Two protons and two neutrons in the 0f7/2 shell with a Gaussian force: bounds on the lowest T = 0 level

Two protons and two neutrons occupy one j = 7/2 orbit, a finite basis of 16 states, as in the simplest model of ⁴⁴Ti on a ⁴⁰Ca core. In MeV,
H = −2 n₀ − 0.94 n₁ − 0.41 n₂ − 0.53 n₃ − 0.21 n₄ − 0.59 n₅ − 0.11 n₆ − 1.25 n₇,
where n_J counts the pairs of angular momentum J = 0, …, 7 (isospin 1 for even J, 0 for odd). The pair energies come, scaled and rounded, from an attraction ∝ exp(−r²/μ²) in even partial waves, and a repulsion half as strong in odd ones, with μ = 0.5 in units of the oscillator length. Bound E, the lowest of the 30 levels with isospin T = 0 and any total spin I.

Bounds are rounded outwards (lower ones down, upper ones up), and the certificate's collected terms down. Gaps and percentages come from the printed numbers.

⟨H⟩ depends only on the mean n_J ≥ 0, so minimizing it under any conditions that every state obeys bounds E from below. There are 4·3/2 = 6 pairs, so E ≥ 6·(−2) = −12. Written as a sum over pairs, T² fixes Y = n₀ + n₂ + n₄ + n₆ at T(T + 1)/2 + 3·4·2/8 = 3. These sum rules give −9.75, at n₀ = 3 and n₇ = 3.

The square of the rank-k multipole operator (k = 1, …, 7) can't be negative. Recoupled into pairs, it is G_k = 4 + 2 Σ R_k(J) n_J ≥ 0, with R_k(J) = −8(−1)^J{7/2 7/2 J; 7/2 7/2 k} (a 6j symbol). The isovector one (k ≥ 1) is G′_k = 12 + 2 (Σ_(J even) − 3 Σ_(J odd)) R_k(J) n_J ≥ 0. The SO(5) quasi-spin Casimir gives n₀ = [(4 − v)(18 − v)/4 + t(t + 1)]/8 at seniority v and reduced isospin t. State counting allows (v, t) = (0, 0), (2, 1) and (4, 0), with n₀ = 9/4, 5/4 and 0, so n₀ ≤ 9/4.

Of these 15 inequalities the minimum violates five. Each step imposes the violated one that raises the bound most. Only the closest runners-up are named, and bounds come from the unrounded minima.
1. Imposing n₀ ≤ 9/4 gives E ≥ −8.56, at n₀ = 9/4, n₂ = 3/4 and n₇ = 3. In its place, G₅ (which was −1.9) would give −8.76, G₃ (which was −0.73) would give −9.30 and G₇ (which was −2.0) would give −9.36.
2. G₇ = 4 − (12870 n₀ − 10010 n₁ + 6006 n₂ − 2730 n₃ + 910 n₄ − 210 n₅ + 30 n₆ − 2 n₇)/6435 is −1.20 there. Imposing G₇ ≥ 0 gives E ≥ −8.32, at n₀ = 9/4, n₁ ≈ 0.771, n₂ = 3/4 and n₇ ≈ 2.23. In its place, G′₁ (which was −7.7) would give −8.33.
3. G₃ = 4 − (462 n₀ + 286 n₁ + 22 n₂ − 186 n₃ − 202 n₄ + 6 n₅ + 238 n₆ − 98 n₇)/231 is −0.580 there. Imposing G₃ ≥ 0 gives E ≥ −8.31, at n₀ = 9/4, n₁ ≈ 0.608, n₂ ≈ 0.430, n₄ ≈ 0.320 and n₇ ≈ 2.39.
4. G₅ = 4 − (6006 n₀ + 286 n₁ − 3146 n₂ + 78 n₃ + 2678 n₄ − 2178 n₅ + 742 n₆ − 98 n₇)/3003 is −0.31 there. Imposing G₅ ≥ 0 gives E ≥ −8.24, at n₀ = 11/5, n₁ = 37/60, n₂ ≈ 0.564, n₄ ≈ 0.236 and n₇ = 143/60. In its place, G′₁ (which was −1.2) would give −8.25.
5. G′₁ = 12 − (126 n₀ − 354 n₁ + 102 n₂ − 234 n₃ + 46 n₄ − 18 n₅ − 42 n₆ + 294 n₇)/63 is −1.14 there. Imposing G′₁ ≥ 0 gives E ≥ −8.18, at n₀ = 131/59, n₁ ≈ 0.6073, n₂ ≈ 0.5799, n₃ = 9/59, n₄ ≈ 0.1998 and n₇ ≈ 2.240.
Now all 15 hold, and n₀ ≤ 9/4 is no longer tight. For a certificate, subtract the conditions with rounded multipliers, collect terms, and give all 6 pairs the lowest coefficient:
H ≥ H − 0.225 G₇ − 0.373 G₃ − 0.202 G₅ − 0.059 G′₁ − 0.859 (Y − 3)
≥ −1.331 − 1.141 n₀ − 1.141 n₁ − 1.140 n₂ − 1.140 n₃ − 1.141 n₄ − 0.752 n₅ − 0.574 n₆ − 1.140 n₇
≥ −1.331 − 6·1.141 ≥ −8.18.
Leaving out one group at a time, the linear program falls to −8.33 without the odd-rank G_k and to −8.24 without the G′_k, and can spare seniority or the even-rank G_k.

Trial states in this sector bound E from above. The one of seniority 0, with n_J ≈ 2.25, 0.25, 0.14, 0.58, 0.25, 0.92, 0.36, 1.25, gives E ≤ −7.29. The best T = 0 vector in 72 determinants (10 ms), with n_J ≈ 2.12, 0.50, 0.51, 0.37, 0.23, 0.47, 0.14, 1.66, gives E ≤ −7.538. The best vector's excess of 0.642 MeV over −8.18 comes from the certificate's terms (multiplier times value in the unrounded state), led by 0.059·3.40 for G′₁ (31%), 0.389·0.466 for n₅ (28%), 0.202·0.387 for G₅ (12%), 0.567·0.136 for n₆ (12%) and 0.373·0.138 for G₃ (8%). The other 9% is rounding and smaller terms.

For O of the form a†a†a† (T1) or a†a†a (T2), the three-body terms of O†O + OO† ≥ 0 cancel, which leaves 37 matrix conditions on the n_J, of size ≤ 8. Step 5 violates twelve, above all T2 at rank 9/2 and isospin 1/2. That one implies −64 n₀ + 215 n₁ + n₂ + 140 n₃ + 15 n₄ + 86 n₅ + 47 n₆ − 37 n₇ ≥ 0, where step 5 has −69, and this cut alone gives −7.88. With all 37, a minimum (uncertified) has n_J ≈ 2.10, 0.55, 0.59, 0.34, 0.21, 0.36, 0.10, 1.75.
conditions | E ≥ | gap | time
sum rules | −9.75 | 54% | <1 ms
linear program | −8.18 | 16% | 1 ms
+ T1 | −8.18 | 16% | 20 ms
+ T2 | −7.593 | 1.3% | 50 ms
Gaps to the upper bound are shares of the 4.101 MeV of binding below −3.437, the mean energy of all T = 0 states. So −7.593 ≤ E ≤ −7.538 MeV, with the lower bound from the T2 row, whose own certificate isn't printed.

At fixed I, Σ J(J + 1) n_J is fixed too, and each spin gets its own two lower bounds and upper bound. Here are eight of them.
I | levels | linear program | + T1, T2 | E ≤
0 | 3 | −8.08 | −7.60 | −7.53
2 | 4 | −6.71 | −6.61 | −6.26
3 | 2 | −4.71 | −4.51 | −3.40
4 | 5 | −6.72 | −6.53 | −5.69
5 | 2 | −4.75 | −4.44 | −3.43
6 | 5 | −6.62 | −6.39 | −5.37
7 | 2 | −4.62 | −4.34 | −3.55
8 | 3 | −4.55 | −4.26 | −3.82
The lowest T = 0 level lies at or below −7.53. Run on all 11 possible spins, listed or not, the linear program proves that it has I = 0, the least bound among the rest being −6.72 at I = 4.